Delsarte–Yudin bounds for 78 particles on the sphere S⁴ with the long-range repulsion −r

N = 78 classical particles lie on the unit sphere in ℝ⁵, and r is the chord between two. The energy E sums −r over all 3003 pairs, and E₀ is its minimum.

Bounds are rounded outwards (lower ones down, upper ones up). Gaps come from the printed bounds, and shares of the gap are rounded so that they add up.

With t = x·y = 1 − r²/2, a pair has f(t) = −(2 − 2t)^(1/2). The zonal polynomials of S⁴ are P₁ = t, P₂ = (5t² − 1)/4, P₃ = (7t³ − 3t)/4, P₄ = (21t⁴ − 14t² + 1)/8, P₅ = (33t⁵ − 30t³ + 5t)/8, P₆ = (429t⁶ − 495t⁴ + 135t² − 5)/64, P₇ = (715t⁷ − 1001t⁵ + 385t³ − 35t)/64, … By the addition theorem, each structure factor S_k = 1 + (1/39) Σ_pairs P_k(t) is a sum of squares. For h = Σ c_k P_k,
E = 3042 c₀ − 39 h(1) + Σ_pairs (f − h) + 39 Σ_(k≥1) c_k S_k,
so E₀ ≥ 3042 c₀ − 39 h(1) if h ≤ f and c₁, c₂, … ≥ 0.

Where should h touch f? The uniform moments are ⟨t^j⟩ = 0, 1/5, 0, 3/35, 0, 1/21, 0, 1/33, … If S₁ to S_m vanished, a particle's 77 partners would have Σ t^j = 78⟨t^j⟩ − 1 = −1, 73/5, −1, 199/35, −1, 19/7, −1, 15/11, … up to j = m. Rule m, the Gauss or Radau quadrature for these sums, puts w partners at each root t of a polynomial. As f's derivatives are nonnegative, its Hermite interpolant there is an h ≤ f. Each has c_k ≥ 0, and proves E₀ ≥ 39 Σ w f. The last column is the rule's own 1 + Σ w P_(m+1)(t), which no real configuration can make negative. All entries are calculated from the unrounded t and w.
m | polynomial | t (w) | f(t) | lower bound | S_(m+1)
1 | 77t + 1 | −0.013 (77) | −1.423 | −4275 | −18
2 | (t + 1)(95t − 17) | −1 (12.54), 0.179 (64.46) | −2.000, −1.281 | −4199.5 | −20
3 | 90t² + 5t − 17 | −0.463 (37.19), 0.408 (39.81) | −1.711, −1.088 | −4171.10 | −7.5
4 | (t + 1)(119t² − 24t − 17) | −1 (3.59), −0.290 (42.86), 0.492 (30.55) | −2.000, −1.606, −1.008 | −4166.10 | −7.4
5 | 203t³ + 35t² − 77t − 5 | −0.678 (16.06), −0.064 (39.19), 0.570 (21.75) | −1.832, −1.459, −0.9279 | −4163.801 | −2.7
6 | (t + 1)(126t³ − 7t² − 42t + 1) | −1 (1.21), −0.562 (21.13), 0.024 (35.72), 0.594 (18.93) | −2.000, −1.768, −1.397, −0.9010 | −4163.400 | −1.1
7 | 147t⁴ + 105t³ − 63t² − 35t + 2 | −0.872 (3.53), −0.494 (21.53), 0.053 (33.69), 0.600 (18.25) | −1.935, −1.729, −1.376, −0.8949 | −4163.346 | 3.8
At m = 8, the rule has a root outside (−1, 1). Rule 7 has S₉ = 3.8, S₁₀ = −2.0, S₁₁ = −0.28, S₁₂ = 1.9, S₁₃ = 0.93.

For an explicit h of degree 7, round the nodes to −0.9, −0.9, −0.5, −0.5, 0.1, 0.1, 0.6, 0.6 (doubled where h is tangent). Calculated unrounded and shown to 6 decimals, f's divided differences are
order 0: −1.949359, −1.949359, −1.732051, −1.732051, −1.341641, −1.341641, −0.894427, −0.894427
order 1: 0.512989, 0.54327, 0.57735, 0.650683, 0.745356, 0.894427, 1.118034
order 2: 0.075702, 0.0852, 0.122222, 0.157788, 0.298142, 0.447214
order 3: 0.023745, 0.037022, 0.059276, 0.127595, 0.298142
order 4: 0.013277, 0.022255, 0.062108, 0.155043
order 5: 0.008978, 0.026569, 0.084486
order 6: 0.011727, 0.038612
order 7: 0.017923
h = −1.949359 + 0.512989(t + 0.9) + 0.075702(t + 0.9)² + 0.023745(t + 0.9)²(t + 0.5) + 0.013277(t + 0.9)²(t + 0.5)² + 0.008978(t + 0.9)²(t + 0.5)²(t − 0.1) + 0.011727(t + 0.9)²(t + 0.5)²(t − 0.1)² + 0.017923(t + 0.9)²(t + 0.5)²(t − 0.1)²(t − 0.6)
= −1.414224 + 0.707282t + 0.176511t² + 0.084405t³ + 0.052599t⁴ + 0.052911t⁵ + 0.047573t⁶ + 0.017923t⁷
= −1.372148 + 0.758769 P₁ + 0.186561 P₂ + 0.083238 P₃ + 0.040949 P₄ + 0.01891 P₅ + 0.007097 P₆ + 0.001604 P₇.
Here f − h = (t + 0.9)²(t + 0.5)²(t − 0.1)²(t − 0.6)² f⁽⁸⁾(ξ)/40320 ≥ 0, h(1) = −0.27502 and E₀ ≥ −4163.35.

Rule 7 violates S₁₀ ≥ 0. Linear programs go further, with h ≤ f proved in interval arithmetic.
degree | k > 7 held at S_k ≈ 0 | nearest shells t (w) with w ≥ 0.01, uncertified | lower bound | next S_k ≤ −0.002 (k ≤ 24) | seconds
10 | 10 | −0.451 (19.41), 0.06 (32.84), 0.6 (18.14) | −4163.3397 | S₁₁ = −2.1 | 0.06
11 | 10, 11 | −0.257 (12.6), 0.085 (28.95), 0.602 (17.88) | −4163.3309 | S₁₂ = −0.23 | 0.06
12 | 10, 11, 12 | −0.234 (12.63), 0.089 (28.24), 0.602 (17.86) | −4163.3302 | S₁₉ = −0.25 | 0.06
19 | 10, 11, 12, 19 | −0.233 (12.62), 0.089 (28.22), 0.602 (17.86) | −4163.3301 | – | 0.08

The best of 1000 numerical descents has, numerically, 15 kinds of site, with t from −1 to 0.681. Its verified energy gives −4163.3301 ≤ E₀ ≤ −4163.2442. Random positions average −4118.40, so the correlation energy (the amount that the upper bound saves) is 44.84. Relative to the correlation energy, the gap is 249% at degree 1, 81% at 2, 18% at 3, 6.4% at 4, 1.2% at 5, 0.35% at 6, 0.23% at 7, 0.21% at 10, 0.19% at 11, 0.19% at 12 and 0.19% at 19.

Of the remaining gap of 0.0859, Σ (f − h) supplies 40.6% (all shares are uncertified, and from unrounded values). Here the trial's pairs are assigned to the relaxed optimum's nearest shell in t:
r | partners, relaxed | partners, trial | share of gap
0.892 | 17.9 | 18.92 | 34.9%
1.350 | 28.2 | 30.56 | 5.2%
1.570 | 12.6 | 8.44 | 0.1%
1.781 | 16.5 | 17.33 | 0.3%
1.956 | 1.25 | 0.92 | 0.1%
1.993 | 0.51 | 0.82 | under 0.1%
The S_k supply 59.4%, with 14.7% from those that the next table leaves out. Forbidding P_k at degree 19 adds the last column to the relative gap. A 0 means zero within the solvers' tolerance.
k | c_k | relaxed S_k | trial S_k | share of gap | loss
1 | 0.759 | 0 | 8.0×10⁻¹¹ | under 0.1% | 2600%
2 | 0.187 | 0 | 1.8×10⁻⁶ | under 0.1% | 206%
5 | 0.0188 | 0 | 0.0061 | 5.2% | 5.1%
6 | 0.00706 | 0 | 0.021 | 6.9% | 0.81%
7 | 0.00165 | 0 | 0.35 | 26.0% | 0.070%
8 | 0 | 4.4 | 4.5 | 0% | 0
9 | 0 | 1.7 | 0.43 | 0% | 0
10 | 0.000251 | 0 | 0.58 | 6.6% | 0.027%

No slack term can exceed the gap, so a ground state has every r ≥ 0.25 (by interval bounds on the last f − h; the trial's least is 0.798) and S₁ ≤ 0.0859/(39c₁) ≤ 0.0030, or |Σx| ≤ 0.49.